Two-sided Dirac bounds for a muon bound to an exponential Nd nucleus

In the continuum in three dimensions (ħ = c = 1, unit mass), the radial Dirac equations are G′ + κG/r = (1 + E − V)F and F′ − κF/r = (1 − E + V)G, with V = −0.438[1/r − (1/r + 0.66)e^(−1.32r)]. This models a fixed nucleus with Z = 60, with rounded parameters and no other forces, and mc² is taken as 105.7 MeV. Bound the lowest level above −1 for κ = −1 (1s1/2), κ = −2 (2p3/2) and κ = 1 (2p1/2). Errors are relative to the binding energy 1 − E.

Bounds are rounded outwards (lower ones down, upper ones up). Errors come from the printed numbers.

Eliminating F shows that Q = ∫[(G′ + κG/r)²/(1 + E − V) + (1 − E + V)G²] dr vanishes on an eigenfunction. Its denominator is positive for E > −1, as V ≤ 0. Completing the square with any guess y(r) for −F/G gives Q ≥ ∫(1 + y²)(L − E)G² dr, where L = V + (1 − y² + y′ − 2κy/r)/(1 + y²). So E ≥ inf L. Since Q falls as E rises, any G with Q < 0 at a trial energy under 1 puts a level below it (Talman's minimax). Averages are taken in G². From a simple start, and with coefficients from convex optimization, each step adds the term that does best and can be rounded and proved in interval arithmetic, with near ties going to the shorter formula. A few of the others, picked by rank, are compared with it, using unrounded and uncertified optima. The tables give L at a few radii, the lower bound's error, and the time to round and prove it. Errors are measured from the middle of a validated node count's interval.

Take κ = −1 (1s1/2). As V ≥ −0.438/r, E ≥ √(1 − 0.438²) ≥ 0.8989 (51%).
1. With y = 0.17, L = V + (0.9711 + 0.34/r)/1.0289 ≥ 0.9162, tightest at r ≈ 3.0.
2. Adding r e^(−r) removes 77% of the error. That gain would be 97% as large with r/(0.25 + r²) and 38% with r/√(1 + r²). With y = 0.167 − 0.16r e^(−r), y′ + 2y/r = 0.334/r + 0.16(r − 3)e^(−r) and L ≥ 0.9292, tightest at r ≈ 1.6 and 5.0.
3. Adding r/(0.25 + r²) removes 70% of the error. That gain would be 99% as large with r/(1 + r) and 29% with r/√(25 + r²). With y = 0.176 − 0.09r e^(−r) − 0.0869r/(0.25 + r²), y′ + 2y/r = 0.352/r + 0.09(r − 3)e^(−r) − 0.3476(3 + 4r²)/(1 + 4r²)² and L ≥ 0.9319, tightest at r ≈ 0.65 and 4.4.
4. Adding r/(1 + r) removes 65% of the error. That gain would be 86% as large with e^(−0.2r) and 44% with 1/(0.2 + r). With y = 0.079 − 0.068r e^(−r) − 0.048r/(0.25 + r²) + 0.1076r/(1 + r), y′ + 2y/r = 0.158/r + 0.068(r − 3)e^(−r) − 0.192(3 + 4r²)/(1 + 4r²)² + 0.1076(3 + 2r)/(1 + r)² and L ≥ 0.93263, tightest at r ≈ 1.9 and 4.9.
A node count gives 0.93303007 < E < 0.93303008.
step | L(0.8) | L(2.3) | L(4.4) | L(7.3) | L(10) | error | time
1 | 1.1004 | 0.9201 | 0.9205 | 0.9291 | 0.9331 | 25% | 10 ms
2 | 0.9761 | 0.9311 | 0.9294 | 0.9312 | 0.9345 | 5.7% | 0.2 s
3 | 0.9326 | 0.9324 | 0.9319 | 0.9334 | 0.9352 | 1.7% | 0.2 s
4 | 0.93463 | 0.93273 | 0.93266 | 0.93303 | 0.93350 | 0.60% | 0.4 s
G = r e^(−0.29r) has ⟨V⟩ ≈ −0.106960 and ⟨0.29²/(1.9343 − V)⟩ ≈ 0.041229, whose sum is below −0.0657, so E ≤ 0.9343 (1.9%). G = r e^(−0.356√(r² + 6.25)) has ⟨V⟩ ≈ −0.110418262 and ⟨(0.356r/√(6.25 + r²))²/(1.933038 − V)⟩ ≈ 0.043456168, whose sum is below −0.066962, so E ≤ 0.933038 (0.012%). The Schrödinger equation gives about 0.933604, rest mass included, which these bounds exclude even without the node count.

Take κ = −2 (2p3/2). As V ≥ −0.438/r, E ≥ √(1 − (0.438/2)²) ≥ 0.97572 (1.9%).
1. With y = 0.1108, L = V + (0.98772336 + 0.4432/r)/1.01227664 ≥ 0.97572, tightest at r ≈ 9.3.
2. Adding r/√(1 + r²) removes 32% of the error. That gain would be 75% as large with r e^(−r). The constant drops out. With y = 0.1104r/√(1 + r²), y′ + 4y/r = 0.1104(5 + 4r²)/(1 + r²)^(3/2) and L ≥ 0.97587, tightest at r ≈ 7.9.
A node count gives 0.97618433 < E < 0.97618434.
step | L(3) | L(6.4) | L(11) | L(17) | L(30) | error | time
1 | 0.98398 | 0.97579 | 0.97573 | 0.97573 | 0.97574 | 1.9% | 20 ms
2 | 0.98218 | 0.97590 | 0.97588 | 0.97588 | 0.97588 | 1.3% | 0.1 s
G = r² e^(−0.22r) has ⟨V⟩ ≈ −0.04770949 and ⟨0.22²/(1.976209 − V)⟩ ≈ 0.02391765, whose sum is below −0.023791, so E ≤ 0.976209 (0.10%). G = r² e^(−0.218√(r² + 1.44)) has ⟨V⟩ ≈ −0.046831940 and ⟨(0.218r/√(1.44 + r²))²/(1.9761872 − V)⟩ ≈ 0.023019110, whose sum is below −0.0238128, so E ≤ 0.9761872 (0.012%).

Take κ = 1 (2p1/2).
1. With y = −1.325/r + 0.1, y′ − 2y/r = 3.975/r² − 0.2/r and L ≥ 0.9736, tightest at r ≈ 8.2.
2. Adding r/(0.25 + r²) removes 96% of the error. That gain would be 99.7% as large with 1/(0.5 + r). With y = −1/r + 0.1091 − 0.456r/(0.25 + r²), y′ − 2y/r = 3/r² − 0.2182/r + 1.824(1 + 12r²)/(1 + 4r²)² and L ≥ 0.975322, tightest at r ≈ 4.0 and 11.
3. Adding r/(100 + r²) removes 52% of the error. That gain would be 75% as large with r e^(−0.1r). With y = −1.01/r + 0.1116 − 0.4494r/(0.25 + r²) − 0.042r/(100 + r²), y′ − 2y/r = 3.03/r² − 0.2232/r + 1.7976(1 + 12r²)/(1 + 4r²)² + 0.042(100 + 3r²)/(100 + r²)² and L ≥ 0.975361, tightest at r ≈ 4.7, 11 and 51.
A node count gives 0.97539639 < E < 0.97539640.
step | L(3) | L(6.1) | L(10) | L(16) | L(30) | error | time
1 | 0.9890 | 0.9742 | 0.9738 | 0.9751 | 0.9769 | 7.3% | 0.1 s
2 | 0.975492 | 0.975408 | 0.975331 | 0.975383 | 0.975677 | 0.30% | 0.2 s
3 | 0.975712 | 0.975377 | 0.975362 | 0.975369 | 0.975367 | 0.14% | 0.4 s
G = r² e^(−0.22r) has ⟨V⟩ ≈ −0.04770949 and ⟨(3/r − 0.22)²/(1.975417 − V)⟩ ≈ 0.02312617, whose sum is below −0.024583, so E ≤ 0.975417 (0.084%). G = r² e^(−0.227√(r² + 1)) has ⟨V⟩ ≈ −0.048822541 and ⟨(3/r − 0.227r/√(1 + r²))²/(1.9753994 − V)⟩ ≈ 0.024221922, whose sum is below −0.0246006, so E ≤ 0.9753994 (0.012%).

Without the node counts, the best bounds above put E(−2) − E(−1) between 4.527 and 4.604 MeV, and E(1) − E(−2) between −0.088 and −0.049 MeV, which fixes the sign of this spin–orbit splitting.